A one-dimensional cluster A₂BC with contact forces

The real line holds two bosons A of mass 5, one particle B of mass 2 and one particle C of mass 5. H = Σpᵢ²/2mᵢ + Σgᵢⱼδ(xᵢ − xⱼ) over six pairs (ħ = 1), where g(AA) = 2, g(AB) = −1, g(AC) = −2 and g(BC) = −1. Is A₂BC stable, and where is the bottom E of its spectrum?

Decimal bounds, including those on the margin of stability, are rounded outwards (lower ones down, upper ones up). Percentages come from the printed bounds.

A pair of reduced mass μ has the cusp exp(−κ|x|), with κ = −μg: κ(AA) = −2 × 5/2 = −5, κ(AB) = 1 × 10/7 = 10/7, κ(AC) = 2 × 5/2 = 5 and κ(BC) = 1 × 10/7 = 10/7. So AB is bound at −½ × 10/7 × 1 = −5/7, AC is bound at −½ × 5 × 2 = −5 and BC is bound at −½ × 10/7 × 1 = −5/7.

Hall–Post: the internal kinetic energy is the sum of the pairs' relative ones with weights (mᵢ + mⱼ)/17, and each weight divides that pair's energy. Dropping the AA repulsion leaves E ≥ −2 × (5/7)/(7/17) − 2 × 5/(10/17) − (5/7)/(7/17) = −1088/49 ≥ −22.2041.

Barta: E is at least the least Hψ/ψ of any positive ψ. The product ψ of the six cusps cancels every δ, and decays in each gap at the rate a = Σκ of the pairs spanning it. With vᵢ = −∂ᵢ ln ψ/mᵢ, the six orderings up to reflection have
ordering | a | v | Hψ/ψ = −Σ½mv² | probability
AABC | 10/7, 90/7, 80/7 | −2/7, −16/7, 5/7, 16/7 | −10/49 − 640/49 − 25/49 − 640/49 = −1315/49 | 3/173
AACB | 10/7, 90/7, 30/7 | −2/7, −16/7, 12/7, 15/7 | −10/49 − 640/49 − 360/49 − 225/49 = −1235/49 | 8/173
ABAC | 10/7, 20/7, 80/7 | −2/7, −5/7, −12/7, 16/7 | −10/49 − 25/49 − 360/49 − 640/49 = −1035/49 | 27/346
ABCA | 10/7, 20/7, 10/7 | −2/7, −5/7, 2/7, 2/7 | −10/49 − 25/49 − 10/49 − 10/49 = −55/49 | 108/173
ACAB | 10/7, 20/7, 30/7 | −2/7, −2/7, −2/7, 15/7 | −10/49 − 10/49 − 10/49 − 225/49 = −255/49 | 36/173
BAAC | 30/7, 20/7, 80/7 | −15/7, 2/7, −12/7, 16/7 | −225/49 − 10/49 − 360/49 − 640/49 = −1235/49 | 9/346
The least value, in AABC, proves E ≥ −1315/49 ≥ −26.8368. The probabilities go as 1/Πa, and averaging gives E ≤ −6925/1211 ≤ −5.7184.

The v need not be a gradient. Squaring ∂ᵢ + mᵢvᵢ proves E ≥ −max Σ½mv² whenever the separation speeds of two neighbours, before and after their exchange, add up to at least −2g: −4 for AA, 2 for AB, 4 for AC and 2 for BC. The optimum rounds to this, with v reversed and negated in mirror images.
ordering | v | Σ½mv²
AABC | 0, −1.63, 0.15, 1.57 | 12.827
AACB | 0, −1.71, 1.06, 1.64 | 12.80885
ABAC | −0.97, −0.82, −0.6, 1.89 | 12.8549
ABCA | −1.45, −0.86, 0.14, 1.65 | 12.8511
ACAB | −1.46, −0.34, 0.89, 2.3 | 12.88825
BAAC | −1.32, 0.53, −1.44, 1.44 | 12.81265
In AACB, for instance, AA has 2 × (−1.71) = −3.42, AC has 2.77 + 1.23 = 4 with ACAB and CB has 0.58 + 1.42 = 2 with AABC. Hence E ≥ −12.88825.

For an upper bound, let the rate in a gap depend freely on the two groups that it separates: a = 4.6 for A–ABC, 4.1 for B–A₂C, 9.9 for C–A₂B, 11.5 for A₂–BC and 5.8 for AB–AC.
ordering | probability, rounded to sum to 1 | v | Σ½mv² | contacts Σga
AABC | 0.0599 | −0.92, −1.38, 0.8, 1.98 | 17.32 | 9.2 − 11.5 − 9.9 = −12.2
AACB | 0.1448 | −0.92, −1.38, 1.48, 2.05 | 16.56 | 9.2 − 23 − 4.1 = −17.9
ABAC | 0.1189 | −0.92, −0.6, −0.82, 1.98 | 13.96 | −4.6 − 5.8 − 19.8 = −30.2
ABCA | 0.2559 | −0.92, −0.6, 0.24, 0.92 | 4.736 | −4.6 − 5.8 − 9.2 = −19.6
ACAB | 0.2871 | −0.92, −0.24, 0.34, 2.05 | 6.752 | −9.2 − 11.6 − 4.1 = −24.9
BAAC | 0.1334 | −2.05, −0.34, −0.82, 1.98 | 15.97 | −4.1 + 11.6 − 19.8 = −12.3
The unrounded entries give E ≤ −10.3423, and sums of 3, 8 and 24 such functions, with identical particles told apart and then symmetrized, give −10.4804, −10.9487 and −11.0138 (1.3 s).

Against E ≤ −11.0138, relative gaps are 102% for Hall–Post, 144% for Barta and 17% for the unrounded v, whose bound is −12.8394 (20 ms). Dropping the AA repulsion lowers that to −15.745. Uncertified, the optimum's multipliers (and the trial state) give probability 0.213 (0.273) to ACAB, 0.135 (0.210) to ABCA and 0.224 (0.168) to AACB, the trial state's three likeliest orderings, while ⟨δ⟩ is under 0.01 (1.33) for AA, 2.31 (2.39) for AB, 4.59 (4.29) for AC and 2.68 (2.72) for BC.

The same bound on the fragments gives thresholds of at least −8.8889 for B + A₂C, at least −7.6019 for A + ABC, −40/7 for AB + AC, at least −1.5048 for C + A₂B and −5/7 for A₂ + BC. So A₂BC is stable, by at least 2.1249, or about 19% of |E|.